Four particles of charge −1 and one of charge 2 in a parabolic dot, at coupling 0.15

In the 3D continuum and in oscillator units, H = Σ (pᵢ² + rᵢ²)/2 + 0.15Σ qᵢqⱼ/rᵢⱼ, with each pair counted once, q = −1 for four particles and q = 2 for one, and no exchange symmetry imposed. Bound the lowest energy E.

Final and intermediate bounds are rounded outwards (lower ones down, upper ones up). Gaps come from the printed numbers.

1. Hall and Post's identity. Σ pᵢ² = ((Σ pᵢ)² + Σ (pᵢ − pⱼ)²)/5, and the same holds for positions. A pair has r = rᵢⱼ, −i∇ = (pᵢ − pⱼ)/2 and g = (5/2)qᵢqⱼ times the coupling. H is the centre of mass, at 3/2, plus 2/5 of a sum over pairs of h = −∇² + r²/4 + g/r, with g = 0.375 for six −− pairs and −0.75 for four +− pairs. Replacing each h by its lowest level bounds E from below. That is an s level, so only s levels count here. At g = 0 the first two are 3/2 and 7/2. In the first, ⟨1/r⟩ = √(2/π), which is between 0.79788 and 0.79789, ⟨r⟩ is twice that, and 1/r has the variance 1 − 2/π < 0.3634.

2. Shared kinetic energy and Bazley. An attraction can take a share t of the kinetic energy, which makes a hydrogen atom at −g²/(4t) and leaves an oscillator scaled by √(1 − t). By Cauchy–Schwarz, a repulsion lifts the lowest level by at least g/⟨r⟩, up to the next s level (Bazley).
g = 0.375: h ≥ 1.5 + min(0.375/(2·0.79789), 2) ≥ 1.73499
g = −0.75: h ≥ 1.5·√0.6 − 0.75²/(4·0.4) ≥ 0.81033
So E ≥ 3/2 + 2.4·1.73499 + 1.6·0.81033 ≥ 6.9605.

3. Temple's inequality. In the ground state at g = 0, h has the mean 3/2 + g√(2/π) and the variance g²(1 − 2/π). If the mean is below the second s level, the lowest is at least mean − variance/(second − mean). A repulsion only raises levels, and for an attraction, Weyl's inequality bounds the second s level by the oscillator's second plus the atom's first.
g = 0.375: the second s level is at least 3.5, and the mean is between 1.79920 and 1.79921, so h ≥ 1.79920 − 0.3634·0.375²/(3.5 − 1.79921) ≥ 1.76915.
g = −0.75: the second s level is at least 3.5·√0.74 − 0.75²/(4·0.26) ≥ 2.469, and the mean is between 0.90158 and 0.90159, so h ≥ 0.90158 − 0.3634·0.75²/(2.469 − 0.90159) ≥ 0.77116, and step 2's value stays.
So E ≥ 3/2 + 2.4·1.76915 + 1.6·0.81033 ≥ 7.0424.

4. A squeezed Gaussian. Any state's mean energy bounds E from above. Take the ground state without charges, and multiply the variance of each relative (Jacobi) mode by some u, which makes its energy 0.75(u + 1/u). A pair whose variance is multiplied by s has ⟨1/r⟩ = √(2/π)/√s. A like pair has its group's factor. The variance of a +− pair comes from each particle's offset from its group's centre, with the share (n − 1)/(2n) for a group of n, and the rest from the centres' separation. Take u = 1.03 for the three modes within the negative charges and 0.83 for the motion of one sign against the other. A +− pair's variance is then multiplied by (3/8)·1.03 + (5/8)·0.83 = 0.905.
The relative oscillators give 0.75·(3·(1.03 + 1/1.03) + 0.83 + 1/0.83) ≤ 6.02809, and the charges 0.15·√(2/π)·(6/√1.03 − 8/√0.905) ≤ −0.29890. So E ≤ 3/2 + 6.02809 − 0.29890 ≤ 7.2292.

Result: 7.0424 ≤ E ≤ 7.2292. Relative to the attraction in the free ground state, 4·0.3·√(2/π) ≈ 0.957, the gaps are 28.1% (shared kinetic energy and Bazley) and 19.5% (Temple). So the charges lower the energy from 15/2.

Second case. H = Σ (pᵢ² + rᵢ²)/2 + 0.2Σ qᵢqⱼ/rᵢⱼ, with each pair counted once, q = −1 for four particles and q = 2 for one, and no exchange symmetry imposed.

1. Hall and Post's identity. H is the centre of mass, at 3/2, plus 2/5 of a sum over pairs of h = −∇² + r²/4 + g/r, with g = 0.5 for six −− pairs and −1 for four +− pairs.

2. Shared kinetic energy and Bazley.
g = 0.5: h ≥ 1.5 + min(0.5/(2·0.79789), 2) ≥ 1.81332
g = −1: h ≥ 1.5·√0.5 − 1²/(4·0.5) ≥ 0.56066
So E ≥ 3/2 + 2.4·1.81332 + 1.6·0.56066 ≥ 6.7490.

3. Temple's inequality.
g = 0.5: the second s level is at least 3.5, and the mean is between 1.89894 and 1.89895, so h ≥ 1.89894 − 0.3634·0.5²/(3.5 − 1.89895) ≥ 1.84219.
g = −1: the second s level is at least 3.5·√0.66 − 1²/(4·0.34) ≥ 2.108, and the mean is between 0.70211 and 0.70212, so h ≥ 0.70211 − 0.3634·1²/(2.108 − 0.70212) ≥ 0.44362, and step 2's value stays.
So E ≥ 3/2 + 2.4·1.84219 + 1.6·0.56066 ≥ 6.8183.

4. A squeezed Gaussian. Take u = 1.04 for the three modes within the negative charges and 0.78 for the motion of one sign against the other. A +− pair's variance is then multiplied by (3/8)·1.04 + (5/8)·0.78 = 0.8775.
The relative oscillators give 0.75·(3·(1.04 + 1/1.04) + 0.78 + 1/0.78) = 6.05, and the charges 0.2·√(2/π)·(6/√1.04 − 8/√0.8775) ≤ −0.42394. So E ≤ 3/2 + 6.05 − 0.42394 ≤ 7.1261.

Result: 6.8183 ≤ E ≤ 7.1261. Relative to the attraction in the free ground state, 4·0.4·√(2/π) ≈ 1.28, the gaps are 29.5% (shared kinetic energy and Bazley) and 24.0% (Temple). So the charges lower the energy from 15/2.

Third case. H = Σ (pᵢ² + rᵢ²)/2 + 0.28Σ qᵢqⱼ/rᵢⱼ, with each pair counted once, q = −1 for four particles and q = 2 for one, and no exchange symmetry imposed.

1. Hall and Post's identity. H is the centre of mass, at 3/2, plus 2/5 of a sum over pairs of h = −∇² + r²/4 + g/r, with g = 0.7 for six −− pairs and −1.4 for four +− pairs.

2. Shared kinetic energy and Bazley.
g = 0.7: h ≥ 1.5 + min(0.7/(2·0.79789), 2) ≥ 1.9386
g = −1.4: h ≥ 1.5·√0.4 − 1.4²/(4·0.6) ≥ 0.1320
So E ≥ 3/2 + 2.4·1.9386 + 1.6·0.1320 ≥ 6.363.

3. Temple's inequality.
g = 0.7: the second s level is at least 3.5, and the mean is between 2.0585 and 2.0586, so h ≥ 2.0585 − 0.3634·0.7²/(3.5 − 2.0586) ≥ 1.9349, and step 2's value stays.
g = −1.4: the second s level is at least 3.5·√0.55 − 1.4²/(4·0.45) ≥ 1.506, and the mean is between 0.3829 and 0.3830, so h ≥ 0.3829 − 0.3634·1.4²/(1.506 − 0.3830) ≥ −0.2514, and step 2's value stays.
So Temple's inequality gains nothing here.

4. A squeezed Gaussian. Take u = 1.05 for the three modes within the negative charges and 0.7 for the motion of one sign against the other. A +− pair's variance is then multiplied by (3/8)·1.05 + (5/8)·0.7 = 0.83125.
The relative oscillators give 0.75·(3·(1.05 + 1/1.05) + 0.7 + 1/0.7) ≤ 6.1018, and the charges 0.28·√(2/π)·(6/√1.05 − 8/√0.83125) ≤ −0.6521. So E ≤ 3/2 + 6.1018 − 0.6521 ≤ 6.950.

Result: 6.363 ≤ E ≤ 6.950. The gap is 32.8% of the attraction in the free ground state, 4·0.56·√(2/π) ≈ 1.79. So the charges lower the energy from 15/2.